Five particles on a line with contact forces, of masses 2, 2, 2, 2 and 1

In the 1D continuum (ħ = 1), five particles with masses 2, 2, 2, 2 and 1 have
H = p₁²/4 + p₂²/4 + p₃²/4 + p₄²/4 + p₅²/2 − 3δ(x₁₂) − 3δ(x₁₃) − δ(x₁₄) − δ(x₁₅) − 3δ(x₂₃) − δ(x₂₄) − δ(x₂₅) − δ(x₃₄) − δ(x₃₅) − δ(x₄₅).
E is the bottom of the spectrum at zero total momentum, with no exchange symmetry imposed. Here xᵢⱼ = xᵢ − xⱼ.

Final and intermediate bounds are rounded outwards (lower ones down, upper ones up). Percentage gaps come from the printed bounds.

1. Pairs. If the momentum k is conjugate to a separation x, the lowest level of ak² − gδ(x) is −g²/(4a). A sum of such terms is at least the sum of their minima, and repulsions can be dropped. If each particle splits its kinetic energy equally among its pairs, they get a = 1/8, 1/8, 1/8, 3/16, 1/8, 1/8, 3/16, 1/8, 3/16, 3/16, and E ≥ −(3·9/(1/8) + 3/(1/8) + 4/(3/16))/4 = −196/3 ≥ −65.34.

2. Local energy. The kinks of ψ = exp(−(1/3)(9|x₁₂| + 9|x₁₃| + 3|x₁₄| + 2|x₁₅| + 9|x₂₃| + 3|x₂₄| + 2|x₂₅| + 3|x₃₄| + 2|x₃₅| + 2|x₄₅|)) cancel every δ. With the particles in a given order, ψ decays along each gap at a rate that sums the coefficients across it. Let Q = Σ (change of rate at a particle)²/(its mass). With rates in units of 1/3, Hψ/ψ = −(1/18)Q. Up to symmetry the orders are
12345: rates 23, 28, 15, 8; Q = 23²/2 + 5²/2 + 13²/2 + 7²/2 + 8² = 450
12354: rates 23, 28, 15, 11; Q = 23²/2 + 5²/2 + 13²/2 + 4² + 11²/2 = 438
12435: rates 23, 28, 27, 8; Q = 23²/2 + 5²/2 + 1²/2 + 19²/2 + 8² = 522
12453: rates 23, 28, 27, 23; Q = 23²/2 + 5²/2 + 1²/2 + 4² + 23²/2 = 558
12534: rates 23, 28, 28, 11; Q = 23²/2 + 5²/2 + 17²/2 + 11²/2 = 482
12543: rates 23, 28, 28, 23; Q = 23²/2 + 5²/2 + 5²/2 + 23²/2 = 554
14235: rates 23, 28, 27, 8; Q = 23²/2 + 5²/2 + 1²/2 + 19²/2 + 8² = 522
14253: rates 23, 28, 27, 23; Q = 23²/2 + 5²/2 + 1²/2 + 4² + 23²/2 = 558
15234: rates 23, 27, 28, 11; Q = 23²/2 + 4² + 1²/2 + 17²/2 + 11²/2 = 486
41235: rates 11, 28, 27, 8; Q = 11²/2 + 17²/2 + 1²/2 + 19²/2 + 8² = 450
By Barta's inequality a worst order, 12453, gives E ≥ −(1/18)·558 = −31.

3. The same ψ as a trial state. An order's weight is its relative multiplicity (1 unless marked) over the product of its rates:
Σ weights = 1/77280 + 1/106260 + 1/139104 + 1/399924 + 1/198352 + 1/414736 + 1/139104 + 1/399924 + 1/191268 + 1/66528 = 9/129605 ≤ 0.000069442,
Σ weights·Q = 450/77280 + 438/106260 + 522/139104 + 558/399924 + 482/198352 + 554/414736 + 522/139104 + 558/399924 + 486/191268 + 450/66528 ≥ 0.033311,
so E ≤ −(1/18)·0.033311/0.000069442 ≤ −26.64.

Result: −31 ≤ E ≤ −26.64. Relative to the trial state's total binding, 26.64, the gaps are 145% (equal shares) and 16.4% (local energy). Orders equivalent to 12453 hold 3.6% of ψ², and those equivalent to 41235, with the largest weight, hold 21.6%.

The same argument bounds each pair of fragments. Their largest Q add up to one of these values, each shown for one split:
2345 and 1: 14²/2 + 2²/2 + 2² + 14²/2 = 202
1235 and 4: 20²/2 + 2²/2 + 2² + 20²/2 = 406
1234 and 5: 21²/2 + 3²/2 + 3²/2 + 21²/2 = 450
345 and 12: 5²/2 + 1²/2 + 4² + 9²/2 + 9²/2 = 110
235 and 14: 11²/2 + 11²/2 + 3²/2 + 3²/2 = 130
234 and 15: 12²/2 + 12²/2 + 2²/2 + 2² = 150
123 and 45: 18²/2 + 18²/2 + 2²/2 + 2² = 330
So the break-up threshold is at least −(1/18)·450 = −25, and the cluster is bound by at least 1.64.

Second case. Five particles with masses 2, 2, 2, 2 and 1 have
H = p₁²/4 + p₂²/4 + p₃²/4 + p₄²/4 + p₅²/2 + δ(x₁₂) + δ(x₁₃) − 2δ(x₁₄) − 2δ(x₁₅) + δ(x₂₃) − 2δ(x₂₄) − 2δ(x₂₅) − 2δ(x₃₄) − 2δ(x₃₅) + δ(x₄₅).

1. Pairs. If each particle splits its kinetic energy equally among its attractive pairs, they get a = 5/24, 7/24, 5/24, 7/24, 5/24, 7/24, and E ≥ −(3·4/(5/24) + 3·4/(7/24))/4 = −864/35 ≥ −24.686.

2. Local energy. The kinks of ψ = exp(−(1/3)(−3|x₁₂| − 3|x₁₃| + 6|x₁₄| + 4|x₁₅| − 3|x₂₃| + 6|x₂₄| + 4|x₂₅| + 6|x₃₄| + 4|x₃₅| − 2|x₄₅|)) cancel every δ. With rates in units of 1/3, Hψ/ψ = −(1/18)Q. Up to symmetry the orders are
12345: rates 4, 14, 30, 10; Q = 4²/2 + 10²/2 + 16²/2 + 20²/2 + 10² = 486
12354: rates 4, 14, 30, 16; Q = 4²/2 + 10²/2 + 16²/2 + 14² + 16²/2 = 510
12435: rates 4, 14, 6, 10; Q = 4²/2 + 10²/2 + 8²/2 + 4²/2 + 10² = 198
12453: rates 4, 14, 6, 4; Q = 4²/2 + 10²/2 + 8²/2 + 2² + 4²/2 = 102
12534: rates 4, 14, 8, 16; Q = 4²/2 + 10²/2 + 6² + 8²/2 + 16²/2 = 254
12543: rates 4, 14, 8, 4; Q = 4²/2 + 10²/2 + 6² + 4²/2 + 4²/2 = 110
14235: rates 4, 8, 6, 10; Q = 4²/2 + 4²/2 + 2²/2 + 4²/2 + 10² = 126
14253: rates 4, 8, 6, 4; Q = 4²/2 + 4²/2 + 2²/2 + 2² + 4²/2 = 30
15234: rates 4, 6, 8, 16; Q = 4²/2 + 2² + 2²/2 + 8²/2 + 16²/2 = 174
41235: rates 16, 8, 6, 10; Q = 16²/2 + 8²/2 + 2²/2 + 4²/2 + 10² = 270
By Barta's inequality the worst order, 12354, gives E ≥ −(1/18)·510 = −85/3 ≥ −28.334.

3. The same ψ as a trial state.
Σ weights = 1/16800 + 1/26880 + 1/3360 + 1/1344 + 1/7168 + 1/1792 + 1/1920 + 1/768 + 1/3072 + 1/7680 = 79/19200 ≤ 0.0041146,
Σ weights·Q = 486/16800 + 510/26880 + 198/3360 + 102/1344 + 254/7168 + 110/1792 + 126/1920 + 30/768 + 174/3072 + 270/7680 ≥ 0.47602,
so E ≤ −(1/18)·0.47602/0.0041146 ≤ −6.427.

Result: −24.686 ≤ E ≤ −6.427. Relative to the trial state's total binding, 6.427, the gaps are 284% (equal shares) and 341% (local energy). Orders equivalent to 12354 hold 0.90% of ψ², and those equivalent to 14253, with the largest weight, hold 31.6%.

The same argument bounds each pair of fragments. Their largest Q (0 for one without attraction) add up to one of these values, each shown for one split:
2345 and 1: 7²/2 + 13²/2 + 10² + 10²/2 = 259
1235 and 4: 2²/2 + 4²/2 + 10²/2 + 12² = 204
1234 and 5: 6²/2 + 12²/2 + 18²/2 = 252
345 and 12: 10²/2 + 6² + 4²/2 = 94
235 and 14: 1²/2 + 7²/2 + 8² + 6²/2 + 6²/2 = 125
234 and 15: 3²/2 + 9²/2 + 12²/2 + 4²/2 + 4² = 141
123 and 45: 0
So the break-up threshold is at least −(1/18)·259 ≥ −14.389, which is too low for −6.427 to prove binding.

Third case. Five particles with masses 2, 2, 2, 2 and 1 have
H = p₁²/4 + p₂²/4 + p₃²/4 + p₄²/4 + p₅²/2 − 4δ(x₁₂) − δ(x₁₃) − δ(x₁₄) − δ(x₁₅) − δ(x₂₃) − δ(x₂₄) − δ(x₂₅) − δ(x₃₄) − 2δ(x₃₅) − 2δ(x₄₅).

1. Pairs. If each particle splits its kinetic energy equally among its pairs, they get a = 1/8, 1/8, 1/8, 3/16, 1/8, 1/8, 3/16, 1/8, 3/16, 3/16, and E ≥ −(16/(1/8) + 5/(1/8) + 2/(3/16) + 2·4/(3/16))/4 = −166/3 ≥ −55.34.

2. Local energy. The kinks of ψ = exp(−(1/3)(12|x₁₂| + 3|x₁₃| + 3|x₁₄| + 2|x₁₅| + 3|x₂₃| + 3|x₂₄| + 2|x₂₅| + 3|x₃₄| + 4|x₃₅| + 4|x₄₅|)) cancel every δ. With rates in units of 1/3, Hψ/ψ = −(1/18)Q. Up to symmetry, with relative multiplicities marked ×, the orders are
12345 (×2): rates 20, 16, 17, 12; Q = 20²/2 + 4²/2 + 1²/2 + 5²/2 + 12² = 365
12354 (×2): rates 20, 16, 17, 13; Q = 20²/2 + 4²/2 + 1²/2 + 4² + 13²/2 = 309
12534 (×2): rates 20, 16, 20, 13; Q = 20²/2 + 4²/2 + 4² + 7²/2 + 13²/2 = 333
13245 (×2): rates 20, 27, 17, 12; Q = 20²/2 + 7²/2 + 10²/2 + 5²/2 + 12² = 431
13254 (×2): rates 20, 27, 17, 13; Q = 20²/2 + 7²/2 + 10²/2 + 4² + 13²/2 = 375
13425 (×2): rates 20, 27, 28, 12; Q = 20²/2 + 7²/2 + 1²/2 + 16²/2 + 12² = 497
13452 (×2): rates 20, 27, 28, 20; Q = 20²/2 + 7²/2 + 1²/2 + 8² + 20²/2 = 489
13524 (×2): rates 20, 27, 27, 13; Q = 20²/2 + 7²/2 + 14²/2 + 13²/2 = 407
13542: rates 20, 27, 27, 20; Q = 20²/2 + 7²/2 + 7²/2 + 20²/2 = 449
15234 (×2): rates 20, 28, 20, 13; Q = 20²/2 + 8² + 8²/2 + 7²/2 + 13²/2 = 405
15324 (×2): rates 20, 28, 27, 13; Q = 20²/2 + 8² + 1²/2 + 14²/2 + 13²/2 = 447
31245 (×2): rates 13, 27, 17, 12; Q = 13²/2 + 14²/2 + 10²/2 + 5²/2 + 12² = 389
31254 (×2): rates 13, 27, 17, 13; Q = 13²/2 + 14²/2 + 10²/2 + 4² + 13²/2 = 333
31425 (×2): rates 13, 27, 28, 12; Q = 13²/2 + 14²/2 + 1²/2 + 16²/2 + 12² = 455
31524: rates 13, 27, 27, 13; Q = 13²/2 + 14²/2 + 14²/2 + 13²/2 = 365
34125 (×2): rates 13, 20, 28, 12; Q = 13²/2 + 7²/2 + 8²/2 + 16²/2 + 12² = 413
By Barta's inequality the worst order, 13425, gives E ≥ −(1/18)·497 = −497/18 ≥ −27.62.

3. The same ψ as a trial state.
Σ weights = 2/65280 + 2/70720 + 2/83200 + 2/110160 + 2/119340 + 2/181440 + 2/302400 + 2/189540 + 1/291600 + 2/145600 + 2/196560 + 2/71604 + 2/77571 + 2/117936 + 1/123201 + 2/87360 ≤ 0.00027509,
Σ weights·Q = 730/65280 + 618/70720 + 666/83200 + 862/110160 + 750/119340 + 994/181440 + 978/302400 + 814/189540 + 449/291600 + 810/145600 + 894/196560 + 778/71604 + 666/77571 + 910/117936 + 365/123201 + 826/87360 ≥ 0.10627,
so E ≤ −(1/18)·0.10627/0.00027509 ≤ −21.46.

Result: −27.62 ≤ E ≤ −21.46. Relative to the trial state's total binding, 21.46, the gaps are 158% (equal shares) and 28.7% (local energy). Orders equivalent to 13425 hold 4.0% of ψ², and those equivalent to 12345, with the largest weight, hold 11.1%.

The same argument bounds each pair of fragments. Their largest Q add up to one of these values, each shown for one split:
2345 and 1: 10²/2 + 4²/2 + 4²/2 + 10² = 166
1245 and 3: 17²/2 + 4²/2 + 4² + 17²/2 = 313
1234 and 5: 18²/2 + 3²/2 + 3²/2 + 18²/2 = 333
345 and 12: 7²/2 + 1²/2 + 8² + 12²/2 + 12²/2 = 233
245 and 13: 7²/2 + 1²/2 + 6² + 3²/2 + 3²/2 = 70
234 and 15: 6²/2 + 6²/2 + 2²/2 + 2² = 42
125 and 34: 14²/2 + 14²/2 + 3²/2 + 3²/2 = 205
124 and 35: 15²/2 + 15²/2 + 4²/2 + 4² = 249
So the break-up threshold is at least −(1/18)·333 = −18.5, and the cluster is bound by at least 2.96.